Making a bootstrap see the offset charge of a circuit of four Josephson junctions on three islands

Superconducting islands 1, 2 and 3 and the ground, 0, are joined by the junctions 1–0, 1–3 (flux phase π), 2–3 and 3–0. A junction of the default area, 1, has capacitance C and Josephson energy 0.25, in units of e²/2C. A further capacitance 2C joins each of 1–0, 2–0 and 3–0. H = 4(n − g)ᵀc⁻¹(n − g) + V, where c is the capacitance matrix in units of C, nⱼ = −i ∂/∂φⱼ counts Cooper pairs, with no cut-off, the offset charges are g = (0.4, 0.5, 0.75), and
  V = −0.25 cos φ₁ − 0.25 cos φ₃ + 0.25 cos(φ₁ − φ₃) − 0.25 cos(φ₂ − φ₃).
Bound the ground energy E₀.

Bounds, including those on the charging energy, ε and the shift, are rounded outwards (lower ones down, upper ones up). Gaps and percentages come from the printed numbers.

Here c = [4, 0, −1; 0, 3, −1; −1, −1, 5], so the charging energy at g = 0 is (56n₁² + 8n₁n₂ + 24n₁n₃ + 76n₂² + 32n₂n₃ + 48n₃²)/53. With the offsets it is (1400n₁² + 200n₁n₂ + 600n₁n₃ + 1900n₂² + 800n₂n₃ + 1200n₃² − 1670n₁ − 2580n₂ − 2440n₃ + 1894)/1325. With uⱼ = exp(iφⱼ), n − g has the same commutators as n, so squares alone can't prove more than the ground energy at g = 0. But charges are integers, which makes each of these products P nonnegative:
  n₁(n₁ − 1), n₂(n₂ − 1), n₃(n₃ − 1), (n₁ + n₂)(n₁ + n₂ − 1), (n₁ + n₃ − 1)(n₁ + n₃ − 2), (n₂ + n₃ − 1)(n₂ + n₃ − 2), (n₁ − n₃)(n₁ − n₃ + 1), (n₁ − n₂)(n₁ − n₂ + 1), (n₂ − n₃)(n₂ − n₃ + 1), (n₁ + n₂ + n₃ − 1)(n₁ + n₂ + n₃ − 2)

Subtracting
  0.6n₁(n₁ − 1) + 1.1n₂(n₂ − 1)
leaves the charging energy (1210n₁² + 400n₁n₂ + 1200n₁n₃ + 885n₂² + 1600n₂n₃ + 2400n₃² − 1750n₁ − 2245n₂ − 4880n₃ + 3788)/2650, which is at least 0.41 for all real n. Its offset can only raise the energy, so E₀ ≥ 0.41 + min ε, where ε is the local energy of any exp F under (242n₁² + 80n₁n₂ + 240n₁n₃ + 177n₂² + 320n₂n₃ + 480n₃²)/530 + V. Take
  F = 0.27 cos φ₁ + 0.2 cos φ₃ − 0.18 cos(φ₁ − φ₃) + 0.26 cos(φ₂ − φ₃)
  ∂₁F = −0.27 sin φ₁ + 0.18 sin(φ₁ − φ₃)
  ∂₂F = −0.26 sin(φ₂ − φ₃)
  ∂₃F = −0.2 sin φ₃ − 0.18 sin(φ₁ − φ₃) + 0.26 sin(φ₂ − φ₃)
  ε = (−376199 − 542000 cos φ₁ − 166400 cos φ₂ − 305708 cos φ₃ + 88209 cos 2φ₁ + 64800 cos(φ₁ + φ₃) + 392600 cos(φ₁ − φ₃) + 112320 cos(φ₁ − φ₂) − 448800 cos(φ₂ − φ₃) + 96000 cos 2φ₃ − 59292 cos(2φ₁ − φ₃) − 56160 cos(φ₁ + φ₂ − φ₃) − 129600 cos(φ₁ − 2φ₃) + 56160 cos(φ₁ − φ₂ + φ₃) + 166400 cos(φ₂ − 2φ₃) + 78084 cos(2φ₁ − 2φ₃) − 112320 cos(φ₁ + φ₂ − 2φ₃) + 113906 cos(2φ₂ − 2φ₃))/5300000
A sum of squares proves ε ≥ −0.26, so E₀ ≥ 0.15. On the charge states (0, 0, 1), (0, 0, 2), (0, 1, 0), (0, 1, 1), (1, 0, 1), (1, 1, 0),
  H = [654/1325, −0.125, −0.125, 0, −0.125, 0; −0.125, 1814/1325, 0, −0.125, 0.125, 0; −0.125, 0, 1214/1325, −0.125, 0, −0.125; 0, −0.125, −0.125, 774/1325, 0, 0.125; −0.125, 0.125, 0, 0, 984/1325, −0.125; 0, 0, −0.125, 0.125, −0.125, 1144/1325],
and the vector (1, 0.11, 0.32, 0.19, 0.37, 0.13) gives E₀ ≤ 0.395.

Level L imposes ⟨O†O⟩ ≥ 0 on products of up to L of V's exponentials, or up to L − 1 and one charge, and ⟨O†PO⟩ ≥ 0 on products of up to L − 1. The duals are checked exactly. The gap is the distance to the best upper bound, relative to the shift E₀(g) − E₀(0) ≈ 0.443.

L | free moments | lower bound without P | with P | gap | seconds
1 | 38 | −0.15 | 0.21 | 0.33 | 0.07
2 | 340 | −0.0858 | 0.3525 | 0.012 | 9

A trial state with all |nⱼ| ≤ 9 gives E₀ ≤ 0.3580. At g = 0, the last bound without P and a similar trial state put E₀(0) in [−0.0858, −0.0851], so the shift lies in [0.4376, 0.4438]. At level 2 the heaviest term with P is about 1.0 O†PO, with P = n₂(n₂ − 1) and O ≈ 1 + 0.1u₁ + 0.1u₃ − 0.1u₃⁻¹ − 0.1u₁⁻¹, rounded to tenths and without any smaller terms.

kept at level 2 (selected cases) | lower bound | part of the full gain
no P | −0.0858 | 0%
only ⟨P⟩ ≥ 0 | 0.2967 | 87.3%
only single islands' P | 0.3252 | 93.8%
only P = n₁(n₁ − 1) | 0.0520 | 31.4%
only P = n₂(n₂ − 1) | 0.1831 | 61.4%
only P = n₃(n₃ − 1) | −0.0427 | 9.8%
only P = (n₁ + n₂)(n₁ + n₂ − 1) | −0.0806 | 1.2%
only P = (n₁ + n₃ − 1)(n₁ + n₃ − 2) | −0.0746 | 2.6%
only P = (n₂ + n₃ − 1)(n₂ + n₃ − 2) | −0.0482 | 8.6%
only P = (n₁ + n₂ + n₃ − 1)(n₁ + n₂ + n₃ − 2) | −0.0306 | 12.6%
everything | 0.3525 | 100%

The last optimum without P has ⟨n⟩ = g, and its least ⟨P⟩ is ⟨n₂(n₂ − 1)⟩ = −0.24, which no integer charge allows.

As the first offset varies, with the products P shifted to follow it:

g₁ | E₀, from level 2 and a trial state
0 | [0.2107, 0.2149]
0.2 | [0.2476, 0.2522]
0.6 | [0.3517, 0.3566]
0.8 | [0.2489, 0.2533]